Casimir bounds for spins 1/2 and 2 on a square bipyramid

Sites 1, 2, 3, 4 have spin s = 2; sites 5, 6 have spin s = 1/2. H = Σ J Sᵢ·Sⱼ over 12 bonds:
J = 2 on 1–5, 1–6, 2–5, 2–6, 3–5, 3–6, 4–5, 4–6
J = 1 on 1–2, 1–4, 2–3, 3–4
Bound E₀, the lowest of its 2500 energies, by splitting H into solvable pieces.

Bounds are rounded outwards (lower ones down, upper ones up). Gaps come from the printed bounds.

If H is a sum of pieces, E₀ is at least the sum of their lowest eigenvalues. S(A) sums the spins on the sites A, so S(A)² = Σ s(s+1) + 2Σ Sᵢ·Sⱼ. Two such spins of sizes a and b, coupled to c (written a ⊗ b → c), have S(A)·S(B) = [c(c+1) − a(a+1) − b(b+1)]/2. Images are under the 16 symmetries generated by (2 4), (5 6) and (1 2)(3 4).

Minimizing each bond, E₀ ≥ −4×2×(2 + 1) − 8×2×(1/2)×(2 + 1) = −48. That would need S₁·S(2,4,5,6) = −2×6 − 2×1.5 = −15, below its minimum −12.

A star is a site with some of its neighbours. A linear program shares the couplings among stars:
  0.5 S₁·S(2,4,5,6) ≥ −0.5×2×(5 + 1) = −6; likewise S₂·S(1,3,5,6), S₃·S(2,4,5,6) and S₄·S(1,3,5,6)
  1.5 S₅·S(1,2,3,4) ≥ −1.5×(1/2)×(8 + 1) = −6.75; likewise S₆·S(1,2,3,4)
Pairs in several pieces get their full J: 2×0.5 = 1 on 1–2; 1.5 + 0.5 = 2 on 1–5 (and pairs equivalent by symmetry). So E₀ ≥ −4×6 − 2×6.75 = −37.5. No weights do better: ⟨Sᵢ·Sⱼ⟩ = −4.875 on 1–2, 1–4, 2–3, 3–4; −1.125 on 1–5, 1–6, 2–5, 2–6, 3–5, 3–6, 4–5, 4–6 obeys all such inequalities at this energy. But it makes S(1,2,5)² = 12.75 + 2×(−4.875 − 2×1.125) = −1.5, below its minimum 0.75.

Adding triangles:
  S₅·S(1,2,3,4) ≥ −(1/2)×(8 + 1) = −4.5; likewise S₆·S(1,2,3,4)
  0.25 S(1,2,5)² ≥ 0.25×(1/2)×(3/2) = 0.1875 [8 images]
Pairs in several pieces get their full J: 2×0.5 = 1 on 1–2; 1 + 2×0.5 = 2 on 1–5 (and pairs equivalent by symmetry). Subtract the squares' s(s+1) terms, 2×0.75 + 4×6 = 25.5. So E₀ ≥ −2×4.5 + 8×0.1875 − 25.5 = −33. Bicliques such as S(1,3)·S(2,4,5,6) gain nothing.

S(A)², S(B)² and S(A)·S(B) commute, so mixed pieces are solvable too, bonded or not:
  2 S₅·S(1,2,3,4) + 0.25 S(1,2,3,4)² is least at 1/2 ⊗ 2 → 3/2: 2×(−1.5) + 0.25×6 = −1.5 [2 images]
  −S₁·S₃ ≥ −2×2 = −4; likewise S₂·S₄
Pairs in several pieces get their full J: 2×0.5 = 1 on 1–2; 2×0.5 − 1 = 0 on 1–3 (and pairs equivalent by symmetry). Subtract the squares' s(s+1) terms, 2×6 = 12. So E₀ ≥ −2×1.5 − 2×4 − 12 = −23.

Any state's mean energy bounds E₀ from above. A collinear state with 2, 4 down frustrates 1–5, 1–6, 3–5, 3–6 and gives −4×4 − 4×2 + 4×2 = −16. In a coupled state Sᵢ acts as gᵢS(A) (projection theorem), with g = 1 at first. Joining A to B adds the energy K times the product S(A)·S(B), where K = Σ J gᵢgⱼ over the bonds between them:
  Align S(1,3) to 4: g = 1/2.
  Align S(2,4) to 4: g = 1/2.
  Align S(5,6) to 1: g = 1/2.
  S(1,3) with S(5,6), 4 ⊗ 1 → 4: product (20 − 20 − 2)/2 = −1, K = 4×2×(1/2)×(1/2) = 2, energy −2; g scales by (20 − 1)/20 = 19/20 and 1/20.
  S(1,3,5,6) with S(2,4), 4 ⊗ 4 → 0: product (0 − 20 − 20)/2 = −20, K = 4×1×(19/40)×(1/2) + 4×2×(1/40)×(1/2) = 1.05, energy −21.
So E₀ ≤ −2 − 21 = −23, with S = 0.

method | certified E₀ | relative gap to −23.000
12 bonds | ≥ −48.000 | 109%
+ 66 stars | ≥ −37.500 | 63%
+ 8 triangles | ≥ −33.000 | 43%
+ 30 bicliques | ≥ −33.000 | 43%
4 pieces as above | ≥ −23.000 | 0
SDP, ⟨O†O⟩ ≥ 0 for O linear in the spins (4 moments, <0.1 s) | ≥ −30.001 | 30%
SDP, O quadratic (19 moments, <0.1 s) | ≥ −23.126 | 0.55%
collinear | ≤ −16.000 | 30%
coupled | ≤ −23.000 | 0

The bounds meet: E₀ = −23 exactly, and the coupled state minimizes every piece of the last split at once.